Local energies of the spin-½ Ising two-leg ladder with a field along x

Each cell n ∈ ℤ has spins aₙ and bₙ of length ½ (ħ = 1), and

H = Σₙ [−aᶻₙaᶻₙ₊₁ − bᶻₙbᶻₙ₊₁ − 0.75 (aᶻₙbᶻₙ + aˣₙ + bˣₙ)].

Bound the ground-state energy per cell, e, by Barta's inequality with Jastrow functions.

Bounds are rounded outwards (lower ones down, upper ones and ⟨H⟩ up), but a fraction's decimal after ≈ is rounded to the nearest. Gaps come from the printed bounds.

No off-diagonal element in the z basis is positive. The ground state is then nonnegative, so for any ψ > 0, e is an average of the local energy Hψ/ψ per cell over configurations, and at least its minimum. A pattern lists the sites in the order a₁, b₁, a₂, … and repeats.

For ψ = 1 the local energy is −1.4375 on ↑↑, −1.0625 on ↑↓, −0.75 on ↑↑↑↓, −0.4375 on ↑↑↓↓ and −47/48 on ↑↑↑↑↑↓, and a search of all patterns finds nothing lower than −1.4375.

For ψ = Πₙ u^(2 (aᶻₙbᶻₙ + bᶻₙaᶻₙ₊₁)), lowering aᶻₙ multiplies ψ by u^(−2bᶻₙ₋₁ − 2bᶻₙ); lowering bᶻₙ, by u^(−2aᶻₙ − 2aᶻₙ₊₁) (with the values before the move).

pattern | local energy | at u = 9/8
↑↑ | −0.6875 − 0.75u⁻² | −1.2801
↑↓ | −0.3125 − 0.75u² | −1.2617
↑↑↑↓ | −0.375 − 0.1875(u⁻² + u²) | −0.7605
↑↑↓↓ | −0.4375 | −0.4375
↑↑↑↑↑↓ | −23/48 − 0.375u⁻² − 0.125u² | −0.9337

Each piece of the local energy depends on at most three consecutive spins, so a configuration is a path through overlapping words, and the lowest is a cycle. The table shows a few, including the lowest from a search of them all, the pattern ↑↑, so e ≥ −553/432 ≈ −1.2801.

For ψ = Πₙ u^(2 aᶻₙbᶻₙ) v^(2 (aᶻₙaᶻₙ₊₁ + bᶻₙbᶻₙ₊₁)) w^(2 bᶻₙaᶻₙ₊₁), lowering aᶻₙ multiplies ψ by u^(−2bᶻₙ) v^(−2aᶻₙ₋₁ − 2aᶻₙ₊₁) w^(−2bᶻₙ₋₁); lowering bᶻₙ, by u^(−2aᶻₙ) v^(−2bᶻₙ₋₁ − 2bᶻₙ₊₁) w^(−2aᶻₙ₊₁).

pattern | local energy | at u = 5/4, v = 4/3, w = 6/5
↑↑ | −0.6875 − 0.75u⁻¹v⁻²w⁻¹ | −0.96875
↑↓ | −0.3125 − 0.75uv⁻²w | −0.9453
↑↑↑↓ | −0.1875(u⁻¹v⁻²w + u⁻¹v²w⁻¹ + uv⁻²w⁻¹ + uv²w) | −0.9333
↑↑↓↓ | 0.3125 − 0.75u⁻¹v²w | −0.9675
↑↑↓↑↑↓ | 11/48 − 0.25(u⁻¹w + uw⁻¹ + uv²w) | −0.9379

With words of five spins, the search finds no cycle below the pattern ↑↑, so e ≥ −0.96875.

A matrix-product state of bond dimension 32 gives e ≤ −0.901. Each row below optimizes one factor for every product of z components of its type and of even degree. Distances count places in the order above. The factors printed above were simplified, so a row of the same type can do better. A gap is the distance to −0.901 as a fraction of |e| ≈ 0.901.

products | factors | e ≥ | gap | some lowest patterns | ⟨H⟩ in ψ | time
pairs, distance ≤ 1 | 2 | −1.274 | 41% | ↑↑, ↓↑, ↓↓ | −0.769 | 0.01 s
pairs, distance ≤ 2 | 4 | −0.960 | 6.5% | ↑↑, ↓↑, ↓↓ | −0.870 | 0.01 s
pairs, distance ≤ 3 | 6 | −0.955 | 6.0% | ↑↑, ↓↑, ↓↓ | −0.876 | 0.03 s
pairs, distance ≤ 4 | 8 | −0.937 | 4.0% | ↑↑, ↓↑, ↓↓ | −0.880 | 0.05 s
pairs, distance ≤ 5 | 10 | −0.935 | 3.8% | ↑↑, ↑↓, ↓↑ | −0.880 | 0.1 s
pairs, distance ≤ 6 | 12 | −0.931 | 3.3% | ↑↑, ↓↓, ↑↑↑↑↓↓↓↓ | not computed | 0.3 s
degree ≤ 4, distance ≤ 3 | 8 | −0.952 | 5.7% | ↑↑, ↑↓, ↓↑ | −0.875 | 0.04 s
degree ≤ 4, distance ≤ 4 | 16 | −0.923 | 2.4% | ↑↑, ↓↓, ↑↑↓↓ | −0.886 | 0.07 s

So local energies and that state give −0.923 ≤ e ≤ −0.901. The lower bound comes from the optimized factors of the row “degree ≤ 4, distance ≤ 4”, by a separate certificate that is not printed. For comparison, locally translation-invariant density matrices on seven spins give e ≥ −0.912 (0.3 s), a gap of 0.011, which is 2.0 times narrower than the 0.022 of local energies. Altogether, with those density matrices, −0.912 ≤ e ≤ −0.901.